Diamagnetism and the Landau bound combined

(a) A particle in the plane has H = Π² + V, where Π = p − A and ħ = 2m = 1. The field curl A is B = 4r², and V = 4r² − 4r. Enclose its lowest energy E₀ over all angular momenta.
(b) As in (a), with B = 6r².
(c) As in (a), with B = 8r².

Bounds are rounded outwards (lower ones down, upper ones up). Gaps and percentages come from the rounded numbers as printed.

(a) As [Π₁, Π₂] = iB, Π² − B is a square. By the diamagnetic inequality also Π² ≥ div W − W² for any radial field W, with div W = W′ + W/r. Mixing them in shares θ and 1 − θ gives H ≥ U = V + θB + (1 − θ)(div W − W²).

θ = 1 has U = 8r² − 4r, and
  U + 1/2 = 8r² − 4r + 1/2 = 8(r − 1/4)² ≥ 0
so E₀ ≥ −1/2 = −0.5.

θ = 0 with W = 4r/3 has
  U = 4r² − 4r + (8/3 − 16r²/9) = 20r²/9 − 4r + 8/3
  U − 13/15 = 20r²/9 − 4r + 9/5 = (20/9)(r − 9/10)² ≥ 0
so E₀ ≥ 13/15 > 0.86.

θ = 1/3 with W = 2r has
  U = 4r² − 4r + (1/3)·4r² + (2/3)(4 − 4r²) = 8r²/3 − 4r + 8/3
  U − 7/6 = 8r²/3 − 4r + 3/2 = (8/3)(r − 3/4)² ≥ 0
so E₀ ≥ 7/6 > 1.16.

Upper bound. Take A azimuthal, of size r³. Radial states see the potential r⁶ + 4r² − 4r. The state ψ = e^(−a²r²/2) has ⟨rⁿ⁺²⟩/⟨rⁿ⟩ = (n + 2)/(2a²) and ⟨r⟩ = √π/(2a), and kinetic energy a². So ⟨H⟩ = a² + 6/a⁶ + 4/a² − 2√π/a, which has a minimum near a = 1.49, and a = 3/2 gives E₀ ≤ 9/4 + 128/243 + 16/9 − 4√π/3 = 4427/972 − 4√π/3 < 2.20.

So 1.16 ≤ E₀ ≤ 2.20, a gap of 39% of ⟨Π²⟩ (2.64). Numerically (uncertified) E₀ ≈ 2.071. On the same scale the lower bounds −0.50, 0.86 and 1.16 miss it by 97%, 46% and 35%, and the upper by 4.9%.

(b) θ = 1 has U = 10r² − 4r, and
  U + 2/5 = 10r² − 4r + 2/5 = 10(r − 1/5)² ≥ 0
so E₀ ≥ −2/5 = −0.4.

θ = 0 with W = 3r/2 has
  U = 4r² − 4r + (3 − 9r²/4) = 7r²/4 − 4r + 3
  U − 5/7 = 7r²/4 − 4r + 16/7 = (7/4)(r − 8/7)² ≥ 0
so E₀ ≥ 5/7 > 0.71.

θ = 1/2 with W = 5r/2 has
  U = 4r² − 4r + (1/2)·6r² + (1/2)(5 − 25r²/4) = 31r²/8 − 4r + 5/2
  U − 91/62 = 31r²/8 − 4r + 32/31 = (31/8)(r − 16/31)² ≥ 0
so E₀ ≥ 91/62 > 1.46.

Upper bound. Take A azimuthal, of size 3r³/2. Radial states see the potential 9r⁶/4 + 4r² − 4r. The state ψ = e^(−a²r²/2) has ⟨rⁿ⁺²⟩/⟨rⁿ⟩ = (n + 2)/(2a²) and ⟨r⟩ = √π/(2a), and kinetic energy a². So ⟨H⟩ = a² + 27/(2a⁶) + 4/a² − 2√π/a, which has a minimum near a = 1.62, and a = 5/3 gives E₀ ≤ 25/9 + 19683/31250 + 36/25 − 6√π/5 < 2.73.

So 1.46 ≤ E₀ ≤ 2.73, a gap of 40% of ⟨Π²⟩ (3.21). Numerically (uncertified) E₀ ≈ 2.544. On the same scale the lower bounds −0.40, 0.71 and 1.46 miss it by 92%, 57% and 34%, and the upper by 5.8%.

(c) θ = 1 has U = 12r² − 4r, and
  U + 1/3 = 12r² − 4r + 1/3 = 12(r − 1/6)² ≥ 0
so E₀ ≥ −1/3 > −0.34.

θ = 0 with W = r has
  U = 4r² − 4r + (2 − r²) = 3r² − 4r + 2
  U − 2/3 = 3r² − 4r + 4/3 = 3(r − 2/3)² ≥ 0
so E₀ ≥ 2/3 > 0.66.

θ = 1/2 with W = 3r has
  U = 4r² − 4r + (1/2)·8r² + (1/2)(6 − 9r²) = 7r²/2 − 4r + 3
  U − 13/7 = 7r²/2 − 4r + 8/7 = (7/2)(r − 4/7)² ≥ 0
so E₀ ≥ 13/7 > 1.85.

Upper bound. Take A azimuthal, of size 2r³. Radial states see the potential 4r⁶ + 4r² − 4r. The state ψ = e^(−a²r²/2) has ⟨rⁿ⁺²⟩/⟨rⁿ⟩ = (n + 2)/(2a²) and ⟨r⟩ = √π/(2a), and kinetic energy a². So ⟨H⟩ = a² + 24/a⁶ + 4/a² − 2√π/a, which has a minimum near a = 1.73, and a = 5/3 gives E₀ ≤ 25/9 + 17496/15625 + 36/25 − 6√π/5 < 3.22.

So 1.85 ≤ E₀ ≤ 3.22, a gap of 37% of ⟨Π²⟩ (3.70). Numerically (uncertified) E₀ ≈ 2.978. On the same scale the lower bounds −0.34, 0.66 and 1.85 miss it by 90%, 63% and 30%, and the upper by 6.5%.